Two biased qubits with XX coupling, and one mode with bond coupling

With Pauli matrices X, Y, Z and an untruncated oscillator a, in units of a's quantum,
H = 0.1(X₁ + X₂) + 0.25(Z₁ + Z₂) − 0.25X₁X₂ + a†a + 0.8X₁X₂(a + a†).
Bound the ground energy E from below, by sums of squares and by constraints on the ground state's moments.

Bounds are rounded outwards (lower ones down, upper ones up). Gaps and percentages come from the printed numbers, unless stated otherwise.

H is real and commutes with the relabelling (2 → 1, 1 → 2). A Ritz state with up to 10 quanta gives E ≤ −1.15040391, which is S ≈ 0.515 below the uncoupled level at −0.6359. Dropping the square A†A with A = 0.8X₁X₂ + a leaves −0.64 + 0.1(X₁ + X₂) + 0.25(Z₁ + Z₂) − 0.25X₁X₂, so E ≥ −1.2759, a gap of 0.24 S.

Any other squares A†A may be dropped too, if what remains acts on the qubits alone. Letting A combine a, a† and qubit operators of the same symmetry gives −1.1670, closing 87% of that gap. Further terms in A, the best pair first, with the runners-up in brackets:
X₁X₂a and X₁X₂a†: −1.1573, 95% closed (in their place, the pair with Z₁Z₂a would reach about −1.1658 and that with Y₁Y₂a −1.1669).
(X₁a + X₂a) and (X₁a† + X₂a†): −1.1565, 95% closed (in their place, the pair with Y₁Y₂a would reach about −1.1573 and that with Z₁Z₂a −1.1573).

Pruned and rounded, such a certificate is H = R + Σ Qᵢⱼvᵢ†vⱼ, with Q positive semidefinite and given by its lower triangle:
v = (1, Z₁ + Z₂, X₁X₂, a, a†, X₁X₂a, X₁X₂a†),
Q = [0.635; 0.125, 0.029; −0.049, −0.024, 0.108; 0.289, 0.054, 0.096, 0.369; −0.239, −0.054, 0.04, −0.114, 0.104; 0.409, 0.06, 0.003, 0.113, −0.113, 0.401; 0.255, 0.06, −0.053, 0.113, −0.113, 0.114, 0.126].
Expanding reproduces H's terms with oscillators, here up to adjoints and relabelling:
X₁X₂a: 0.409 + 0.255 + 0.096 + 0.04 = 0.8
a†a: 0.369 + 0.104 + 0.401 + 0.126 = 1
a: 0.289 − 0.239 + 0.003 − 0.053 = 0
Z₁a: 0.054 − 0.054 = 0
iX₁Y₂a: 0.06 − 0.06 = 0
a²: −0.114 + 0.114 = 0
X₁X₂a²: 0.113 − 0.113 = 0
X₁X₂a†a: 2·0.113 − 2·0.113 = 0
What remains is R = −1.031 + 0.1(X₁ + X₂) + 0.074X₁X₂ − 0.058Z₁Z₂, whose lowest eigenvalue gives E ≥ −1.166. This short version closes 88% of the first gap.

Allowing every A that is linear in the oscillator is the same as minimizing ⟨H⟩ over moments of degree 2 with all ⟨A†A⟩ ≥ 0, and gives −1.15119. An eigenstate also has ⟨[H, O]⟩ = 0, which that optimum violates. Of the most violated cases, these four gain most, with shares from unrounded bounds:
[H, Y₁Y₂a] = 0.8Z₁Z₂ − 0.5i(X₁Y₂a + Y₁X₂a) − Y₁Y₂a + 0.2i(Y₁Z₂a + Z₁Y₂a) has the mean −0.013. Imposed alone, it closes 20% of what is left.
[H, iY₁Z₂a†a] = 0.8i(Z₁Y₂a − Z₁Y₂a†) + 0.5X₁Z₂a†a + 0.2(Y₁Y₂a†a − Z₁Z₂a†a) has the mean −0.017. Imposed alone, it closes 16% of what is left.
[H, X₁Z₂a] = −0.8iY₂ + 0.5iY₂a − 0.2iX₁Y₂a − X₁Z₂a + 0.5iY₁Z₂a − 1.6i(Y₂a² + Y₂a†a) has the mean 0.015. Imposed alone, it closes 14% of what is left.
[H, Z₁Z₂a²] = 1.6Y₁Y₂a − 0.2i(Y₁Z₂a² + Z₁Y₂a²) − 2Z₁Z₂a² has the mean −0.024. Imposed alone, it closes 14% of what is left.
A ground state has ⟨O†[H, O]⟩ ≥ 0 as well, since O cannot lower its energy. One case limits the fourth moment:
O = a²: ⟨1.6X₁X₂a†²a + 2a†²a²⟩ ≤ 0.

In the table O runs over the products whose commutator fits the degree, and ⟨Oᵢ†[H, Oⱼ]⟩ is a positive matrix.
constraints | moments | lower bound | gap/S | time
degree 2: squares | 33 | −1.15119 | 0.0015 | 20 ms
and [H, O] | 33 | −1.15055 | 2.8e-4 | 20 ms
and O†[H, O] | 33 | −1.150420* | 3.1e-5 | 60 ms
degree 4: squares alone | 80 | −1.15119 | 0.0015 | 50 ms
and O†[H, O] for O = a² | 80 | −1.150463 | 1.1e-4 | 50 ms
and [H, O] | 80 | −1.150422 | 3.5e-5 | 40 ms
and O†[H, O] | 80 | −1.15040394* | 5.8e-8 | 0.2 s
*Proved, but the solver was too inaccurate to tell whether these constraints give more.
Squares of degree 4 alone gain nothing, as their quartic terms cannot cancel. The solver's residuals are bounded with the ground state's ‖aᵏψ‖ ≤ 0.8ᵏ, which follows from taking those powers for O. Maximizing ⟨H⟩ under the last row's constraints gives E ≤ −1.1504038 with no trial state.

With ⟨H⟩ held below the Ritz bound, the sixth row encloses these moments of the equal mixture of ground states:
moment | first row's optimum (uncertified) | proved
⟨X₁⟩ | −0.917 | [−0.9214, −0.9211]
⟨Z₁⟩ | −0.270 | [−0.2673, −0.2670]
⟨X₁X₂⟩ | 0.903 | [0.9097, 0.9101]
⟨X₁X₂a⟩ | −0.727 | [−0.7263, −0.7261]
⟨a²⟩ | 0.582 | [0.5809, 0.5811]
⟨a†a⟩ | 0.557 | [0.5567, 0.5570]